A strict-correlation bound on the ground state of four electrons hopping on 9 sites of a Lieb lattice

A finite lattice model has four spin-½ electrons, at most two per site. The sites are A (0,0), B (1,0), C (2,0), D (0,1), E (2,1), F (0,2), G (1,2), H (2,2), J (3,2):

  A B C
  D   E
  F G H J

The Coulomb pair energy 36/r is rounded to w = 36, 25, 18, 16, 13, 12, 11, 10 at squared distances r² = 1, 2, 4, 5, 8, 9, 10, 13. A pair on one site has w = 70. A trap 7r² around E gives the rounded site energies v = A 35, B 14, C 7, D 28, E 0, F 35, G 14, H 7, J 14. With n_i counting the particles on site i, the Hamiltonian is Ĥ = T + Σ v_i n_i + W, where W is the total repulsion and T hops with amplitude −t = −15 along the bonds AB, AD, BC, CE, DF, EH, FG, GH, HJ. E₀ is its lowest eigenvalue.

Bounds are rounded outwards (lower ones down, upper ones up). Gaps come from the printed numbers.

The pair energies are
   A  B  C  D  E  F  G  H  J
A 70 36 18 36 16 18 16 13 10
B    70 36 25 25 16 18 16 13
C       70 16 36 13 16 18 16
D          70 18 36 25 16 11
E             70 16 25 36 25
F                70 36 18 12
G                   70 36 18
H                      70 36
J                         70

Upper bounds. Without hopping, the best configuration (list of occupied sites) is ACGJ, with repulsion 18 + 16 + 10 + 16 + 16 + 18 = 94 and site energy 70, so E₀ ≤ 164. A trial vector from diagonalizing 1296 states of least |S_z| gives E₀ ≤ 87.98, with ⟨n⟩ = A 0.29, B 0.40, C 0.62, D 0.37, E 0.45, F 0.33, G 0.37, H 0.64, J 0.54 (rounding makes them total 4.01). Gaps are relative to the 76.02 that hopping gains.

Lower bounds. For any potential u, Ĥ = (T + Σ (v_i + u_i) n_i) + (W − Σ u_i n_i). The first part describes free fermions, and is at least the sum of its lowest filled levels, which are rounded down here. The second is classical, and is at least its minimum over the 414 configurations.
1. Take u = 0. The filled levels sum to −2·23.01 − 2·9.52 = −65.06. The classical minimum is 87, at ACFJ. So E₀ ≥ 21.94 (gap 87%).
2. Take u = −v, which leaves bare hopping. The filled levels sum to −2·31.26 − 2·23.58 = −109.68. The classical minimum is 94 + 70 = 164, at ACGJ. So E₀ ≥ 54.32 (gap 44%).
3. Take the mean field of the trial occupations, Σ_{j≠i} w_ij ⟨n_j⟩ + 35⟨n_i⟩, rounded and shifted: u = (0, 14, 12, 7, 28, 1, 18, 23, 4). The filled levels sum to −2·3.76 + 2·4.11 = 0.70. The classical minimum is 94 − 34 = 60, at ACGJ (tied with AEGJ, BEFJ and BEGJ). So E₀ ≥ 60.70 (gap 36%).
4. Maximize over u, which is Kohn–Sham theory with the strictly correlated functional, and round: u = (5, 25, 26, 9, 36, 0, 20, 35, 12). The filled levels sum to 2·5.06 + 2·13.56 = 37.24. The classical minimum is 117 − 86 = 31, at ACGH (tied with ACGJ, BCFH, BDEH, BEFH, BEGJ and CDHJ). So E₀ ≥ 68.24 (gap 26%).

Before u is rounded, mixtures of the free ground states and of the classical minima share one density, A 0.35, B 0.59, C 0.68, D 0.19, E 0.32, F 0.27, G 0.55, H 0.59, J 0.48 (uncertified; rounding makes them total 4.02). The determinant of the filled levels is itself a trial state, with energy at most 104.9. The gap of 19.74 has two sources: the trial vector lies 6.55 above step 4's sum of levels and 13.19 above its classical minimum. Eight of the vector's likeliest configurations are
configuration | repulsion W | Σu | W − Σu above its minimum | probability
CDHJ | 16 + 18 + 16 + 16 + 11 + 36 = 113 | 82 | 0 | 0.041
ACGJ | 18 + 16 + 10 + 16 + 16 + 18 = 94 | 63 | 0 | 0.031
BEFJ | 25 + 16 + 13 + 16 + 25 + 12 = 107 | 73 | 3 | 0.029
CDGJ | 16 + 16 + 16 + 25 + 11 + 18 = 102 | 67 | 4 | 0.028
ACGH | 18 + 16 + 13 + 16 + 18 + 36 = 117 | 86 | 0 | 0.027
BEFH | 25 + 16 + 16 + 16 + 36 + 18 = 127 | 96 | 0 | 0.026
ACHJ | 18 + 13 + 10 + 18 + 16 + 36 = 111 | 78 | 2 | 0.024
CDEH | 16 + 36 + 18 + 18 + 16 + 36 = 140 | 106 | 3 | 0.024

Changing the hopping, with u optimized anew and each gap relative to that hopping's gain:
t | E₀ ≥, with u = 0 | E₀ ≥, best u | E₀ ≤ | gap
1 | 99.9 | 160.29 | 162.66 | 177%
2 | 97.2 | 154.54 | 159.92 | 132%
8 | 66.2 | 116.37 | 131.69 | 47%
15 | 21.9 | 68.24 | 87.98 | 26%
20 | −11.2 | 33.12 | 54.59 | 20%
80 | −435.1 | −400.15 | −372.45 | 5.2%